Random springs in a harmonic diamond lattice: the zero-point energy

Atoms of mass 1 on the infinite diamond lattice have one displacement x each. A site has 4 neighbours. A bond costs ½K(x_i − x_j)², with K = 1. Independently, with probability 3/4, each bond has its stiffness multiplied by 4.
Bound the quantum ground-state energy per atom, e, with ħ = 1.

Bounds and ranges, including those in percent, are rounded outwards (lower ends down, upper ends up). Gaps and other percentages come from the printed bounds.

Let ξ = 1 or 4 be the factor on a bond's stiffness, so that ξ_k = ⟨ξᵏ⟩ = 13/4, 49/4, 193/4, 769/4, 3073/4. With D the force-constant matrix in mass-weighted coordinates, e = ½ tr √D per atom. This is 0.96175 to 0.96181 if every ξ = 1, and 1.92350 to 1.92362 if every ξ = 4. It is jointly concave in the ξ's and, as a trace norm, jointly convex in their square roots. By Jensen's inequality, the uniform crystal with ξ = 13/4 gives e ≤ 1.7340, and that with ξ = 49/16 = ⟨√ξ⟩² gives e ≥ 1.6830. The latter is also the energy of two pure domains, up to rounding.

At most μ₀ = 1 mode per atom can have ω > 0. The moments μ_k = tr Dᵏ per atom are sums over closed walks on the springs. Staying on one has the weight K(1/m_i + 1/m_j), and stepping to another at the same atom ±K/m. Using one bond j times brings a factor ξ_j:
μ₁ = 4ξ₁ = 13
μ₂ = 8ξ₂ + 12ξ₁² = 899/4
μ₃ = 16ξ₃ + 72ξ₁ξ₂ + 24ξ₁³ = 35699/8
μ₄ = 32ξ₄ + 192ξ₁ξ₃ + 108ξ₂² + 312ξ₁²ξ₂ + 24ξ₁⁴ = 3056455/32
μ₅ = 64ξ₅ + 480ξ₁ξ₄ + 600ξ₂ξ₃ + 1080ξ₁²ξ₃ + 1200ξ₁ξ₂² + 720ξ₁³ξ₂ = 34274323/16

Now 2e sums ω over the modes, and μ_k sums ω²ᵏ. By Hölder's inequality, e ≤ ½√(μ₀μ₁) ≤ 1.8028 and e ≥ ½√(μ₁³/μ₂) ≥ 1.5632. Polynomials that are nonnegative for ω ≥ 0 and have no odd power beyond ω, summed over the modes, do better:
(ω − 3)²(ω − 5)²(ω² + 16ω + 79) = ω⁶ − 83ω⁴ + 3811ω² − 15360ω + 17775 ≥ 0, so 30720e ≤ 17775μ₀ + 3811μ₁ − 83μ₂ + μ₃, or e ≤ 1.7294.
ω(ω − 3)²(ω − 5)²(79ω³ + 1264ω² + 7201ω + 15360) = 79ω⁸ − 5597ω⁶ + 145549ω⁴ − 2066175ω² + 3456000ω ≥ 0, so 6912000e ≥ 2066175μ₁ − 145549μ₂ + 5597μ₃ − 79μ₄, or e ≥ 1.6751.

Such polynomials with n double roots need the moments up to μ_2n, and the best roots are Gauss nodes. The moments are exact, from an expansion in the fluctuations of ξ with the listed number of terms.
n | μ_2n/μ_(2n−1) | terms | e ≥ | e ≤ | gap/upper bound | seconds from n − 1 to n
2 | 21.4 | 115 | 1.678 | 1.726 | 2.8% | 0.002
3 | 23.2 | 923 | 1.7022 | 1.7173 | 0.88% | 0.004
4 | 24.2 | 7090 | 1.7090 | 1.7154 | 0.37% | 0.02
5 | 25.0 | 53686 | 1.7116 | 1.7147 | 0.18% | 0.2
6 | 25.5 | 402304 | 1.71273 | 1.71441 | 0.098% | 2
7 | 26.0 | 2990084 | 1.71329 | 1.71428 | 0.058% | 16
In all, 1.71329 ≤ e ≤ 1.71428.

The random mixture lies 1.78% to 1.86% above two pure domains. At other probabilities, with n = 6:
probability | μ₁ | μ₂ | e ≥ | e ≤ | excess over domains
0.1 | 5.2 | 40.28 | 1.07092 | 1.07352 | 1.2% to 1.5%
0.25 | 7 | 74.75 | 1.23158 | 1.23433 | 2.4% to 2.7%
0.5 | 10 | 143 | 1.48283 | 1.48508 | 2.7% to 3.0%
0.9 | 14.8 | 280.28 | 1.84090 | 1.84230 | 0.73% to 0.82%